Effective mass along ∇z from the ground state's density, in a tetragonal lattice with space group P422

In the infinite continuum, H = −∇² + (∇²√ρ)/√ρ has ground state √ρ, where

ρ = 1 + 0.2 C₁ − 0.15 C₂ − 0.6 C₃
C₁ = cos z
C₂ = cos x + cos y
C₃ = sin 2x sin y sin z − sin x sin 2y sin z

The coordinates are the phases of the reciprocal basis vectors, in which ∇² = ∂x² + ∂y² + 0.75∂z². For small k along ∇z the lowest band is φ|k|². Bound φ = m/m*, which is also a mean-field condensate's superfluid fraction at this density.

Bounds and percentage ranges are rounded outwards (lower limits down, upper ones up). Percentages come from the printed numbers.

For periodic u, the state √ρ exp(iκ(z + u)) has energy κ²J, where J = ⟨ρ|∇(z + u)|²⟩ is a mean over the cell. The best u is exact to order κ², so φ = min J/0.75. Subdividing the cell proves 0.04 ≤ ρ ≤ 1.96, so φ ≥ 0.04. By Cauchy–Schwarz, any conserved current also gives a lower bound. A uniform one gives φ ≥ 1/⟨1/ρ⟩ ≥ 0.79, and straight streamlines (Leggett) the mean of each line's harmonic mean, φ ≥ 0.86. At fixed z, ρ averages to 1 + 0.2 cos z, so the best u(z) gives the harmonic mean of that, φ ≤ 0.980.

Any u has a residual r = ∇·ρ∇(z + u), and correcting it would lower J by exactly ⟨r (−∇·ρ∇)⁻¹ r⟩. Replacing ρ there by its extremes puts the minimum between J − R/0.04 and J − R/1.96, where R = ⟨r (−∇²)⁻¹ r⟩. These 13 waves are needed, with −∇²f = tf:

wave | t | mean square
f₁ = sin z | 0.75 | 1/2
f₂ = sin 2x sin y cos z − sin x sin 2y cos z | 5.75 | 1/4
f₃ = cos x sin z + cos y sin z | 1.75 | 1/2
f₄ = sin 2z | 3 | 1/2
f₅ = sin 2x sin y − sin x sin 2y | 5 | 1/2
f₆ = cos x cos y sin 2z | 5 | 1/8
f₇ = cos 2x sin 2z + cos 2y sin 2z | 7 | 1/2
f₈ = sin 2x sin y cos 2z − sin x sin 2y cos 2z | 8 | 1/4
f₉ = sin 3x sin y cos z − sin x sin 3y cos z | 10.75 | 1/4
f₁₀ = cos 3x cos y sin 2z + cos x cos 3y sin 2z | 13 | 1/4
f₁₁ = cos 4x sin 2z + cos 4y sin 2z | 19 | 1/2
f₁₂ = cos 3x cos 3y sin 2z | 21 | 1/8
f₁₃ = cos 4x cos 2y sin 2z + cos 2x cos 4y sin 2z | 23 | 1/4

∇z·∇C₁ = −0.75 f₁, ∇z·∇C₂ = 0 and ∇z·∇C₃ = 0.75 f₂. So u = 0 has r = −0.15 f₁ − 0.45 f₂ and R = 0.15²×(1/2)/0.75 + 0.45²×(1/4)/5.75 ≈ 0.02380, giving 0.206 ≤ φ ≤ 0.984, which gains nothing from below. Next vary u in f₁ and f₂.

−∇·(C₁∇f₁) = (3/4) f₄
−∇·(C₂∇f₁) = (3/4) f₃
−∇·(C₃∇f₁) = −(3/4) f₈
−∇·(C₁∇f₂) = (5/2) f₅ + (13/4) f₈
−∇·(C₂∇f₂) = (31/8) f₉
−∇·(C₃∇f₂) = (3/8) f₄ − (5/8) f₆ − (7/16) f₇ + (13/8) f₁₀ − (19/16) f₁₁ − (21/8) f₁₂ + (23/16) f₁₃

With coefficients c₁ and c₂, J = 0.75 + 0.15 c₁ + 0.225 c₂ + 0.375 c₁² + 1.4375 c₂². Near its minimum, u = −0.2 f₁ − 0.08 f₂ has J ≈ 0.7262 and
r = 0.01 f₂ − 0.0225 f₃ + 0.012 f₄ + 0.04 f₅ + 0.03 f₆ + 0.021 f₇ + 0.142 f₈ − 0.0465 f₉ − 0.078 f₁₀ + 0.057 f₁₁ + 0.126 f₁₂ − 0.069 f₁₃.
Then R ≈ 0.0014162 (its largest parts being 44% from f₈, 11% from f₅ and 10% from f₃), so 0.921 ≤ φ ≤ 0.968. The best u has the symmetry of ∇z·∇ρ, and all such waves up to a cutoff give:

symmetrized waves in u | J/0.75 ≤ | φ ≥ | φ ≤ | width/(1 − φ) | time
10 with t ≤ 5.75 | 0.968 | 0.932 | 0.968 | 106% | 1 ms
22 with t ≤ 10.75 | 0.967 | 0.952 | 0.967 | 44% | 1 ms
49 with t ≤ 18.75 | 0.9666 | 0.9572 | 0.9664 | 27% | 2 ms
109 with t ≤ 31.75 | 0.9661 | 0.9648 | 0.9661 | 3.8% | 3 ms
242 with t ≤ 53 | 0.96602 | 0.96574 | 0.96602 | 0.82% | 8 ms
447 with t ≤ 81.75 | 0.966003 | 0.965932 | 0.966001 | 0.20% | 17 ms

So 1.035195 ≤ m*/m ≤ 1.035270. Second order in ρ − 1 gives 1 − 0.02380/0.75, which is provably too high, by 6.6% to 6.9% of 1 − φ. Along ∇x, φ lies in [0.9391, 0.9433], so that direction is heavier.

Changing the modulation gives:

ρ | second order | certified φ
1 + 0.1 C₁ − 0.075 C₂ − 0.3 C₃ | 0.9921 | [0.9919, 0.9920]
1 − 0.15 C₂ − 0.6 C₃ | 0.9883 | [0.9873, 0.9875]
1 + 0.2 C₁ − 0.6 C₃ | 0.9683 | [0.9662, 0.9664]
1 + 0.2 C₁ − 0.15 C₂ | 0.9800 | [0.9795, 0.9796]